Ground-state energy in 4 dimensions of matter with the Riesz repulsion 1/r⁵

Identical classical particles lie in 4 dimensions at mean density 1, with the pair energy v(r) = 1/r⁵. Bound e₀, the infimum of the energy per particle e over all periodic configurations, with any cell and any number of particles in it.

Bounds are rounded outwards (lower ones down, upper ones up). Gaps come from the printed bounds.

The potential is a mixture of Gaussians, v = ∫ exp(−τr²) dμ with dμ = τ^(3/2) dτ/Γ(5/2). Each is positive and has a positive transform, so it contributes at least the larger of 0 and [(π/τ)² − 1]/2. So split v at τ = π into the narrow part s = Γ(5/2, πr²)/(Γ(5/2) r⁵) and the wide part w, with ŵ(k) = ∫₀^π (π/τ)² exp(−π²k²/τ) dμ. Poisson summation gives
e = b + ½ Σ n s(r) + ½ Σ m ŵ(k),
where n is the mean number of partners at distance r, m ≥ 0 is the Bragg intensity at |k| > 0 (1 for each reciprocal vector of a lattice), and transforms use exp(−2πik·x). Both sums are nonnegative, as in Onsager's argument, so e₀ ≥ b = [ŵ(0) − w(0)]/2 ≈ (26.318945 − 5.263789)/2, which rounds down to 10.52757.

Crystals, with both sums taken over all shells and their tails bounded:
crystal | first two r (n) | ½ Σ n s | first two k (m) | ½ Σ m ŵ | e, at most
D₄ | 1.189 (24), 1.682 (24) | 0.5767 | 1.189 (24), 1.682 (24) | 0.3258 | 11.4301
A₄ | 1.156 (20), 1.636 (30) | 0.6606 | 1.094 (10), 1.34 (20) | 0.3734 | 11.5616
A₄* | 1.094 (10), 1.34 (20) | 0.69942 | 1.156 (20), 1.636 (30) | 0.36333 | 11.5904
ℤ⁴ | 1 (8), 1.414 (24) | 1.1797 | 1 (8), 1.414 (24) | 0.5584 | 12.2657

The sums can't both be small. For any radial Schwartz function g, Σ n g(r) − Σ m ĝ(k) = ĝ(0) − g(0), so g ≤ s and ĝ ≥ −ŵ give Cohn and Kumar's bound e₀ ≥ b + [ĝ(0) − g(0)]/2. One shell, the same in r and k, satisfies this identity for every cubic in x = πr² times e⁻ˣ if x² − 6x + 6 = 0 and n = m = eˣ/(x − 1). The larger root is x = 4.732, so r = 1.2273 and n = 30.42. A cubic can thus gain at most (30.42/2)(0.03301 + 0.01920), which rounds up to 0.795. With x = πr² and y = πk², the transform takes x, x², x³ times e⁻ˣ to 2 − y, 6 − 6y + y², 24 − 36y + 12y² − y³ times e⁻ʸ. So
g = (0.399 + 0.398x + 0.492x² − 0.0903x³) e⁻ˣ has
ĝ = (1.9798 − 0.0992y − 0.5916y² + 0.0903y³) e⁻ʸ.
Interval arithmetic proves both inequalities for this pair, which gains 0.7904: e₀ ≥ 11.31.

Optimized polynomials, verified in the same way. Gaps are relative to the upper bound. The shells (uncertified) are the first with a weight over 0.001 in the relaxed optimum, the cheapest n, m ≥ 0 that obey Poisson's formula to that degree. No configuration need have them.
degree | r (n) | k (m) | lower bound | gap | seconds
3 | 1.227 (30.4) | 1.227 (30.4) | 11.321 | 0.95% | 0.1
7 | 1.207 (26.9), 1.938 (101) | 1.207 (26.9), 1.938 (101) | 11.3828 | 0.41% | 0.2
11 | 1.205 (26.5), 1.904 (83.1) | 1.204 (26.5), 1.904 (83.1) | 11.3886 | 0.36% | 0.2
19 | 1.204 (26.4), 1.891 (76.1) | 1.204 (26.4), 1.891 (76.1) | 11.3904 | 0.35% | 0.3
31 | 1.204 (26.4), 1.89 (75.7) | 1.204 (26.4), 1.89 (75.7) | 11.3904 | 0.35% | 0.4
So 11.3904 ≤ e₀ ≤ 11.4301.

On the D₄ crystal, the slack n (s − g)/2 or m (ŵ + ĝ)/2 of the last g is shared as 5.4% at r = 1.189, 39.8% at r = 1.682, 6.7% at r = 2.06, 4.0% at k = 1.189, 36.8% at k = 1.682, 6.5% at k = 2.06 and 0.8% farther out.

With the g of degree 31, Σ n (s − g) is at most twice the gap of 0.0397 in any configuration at least as good as the best crystal here. For r ≤ 0.95, s − g ≥ 0.21, so a particle averages at most 0.38 partners there, where an ideal gas has 4.0.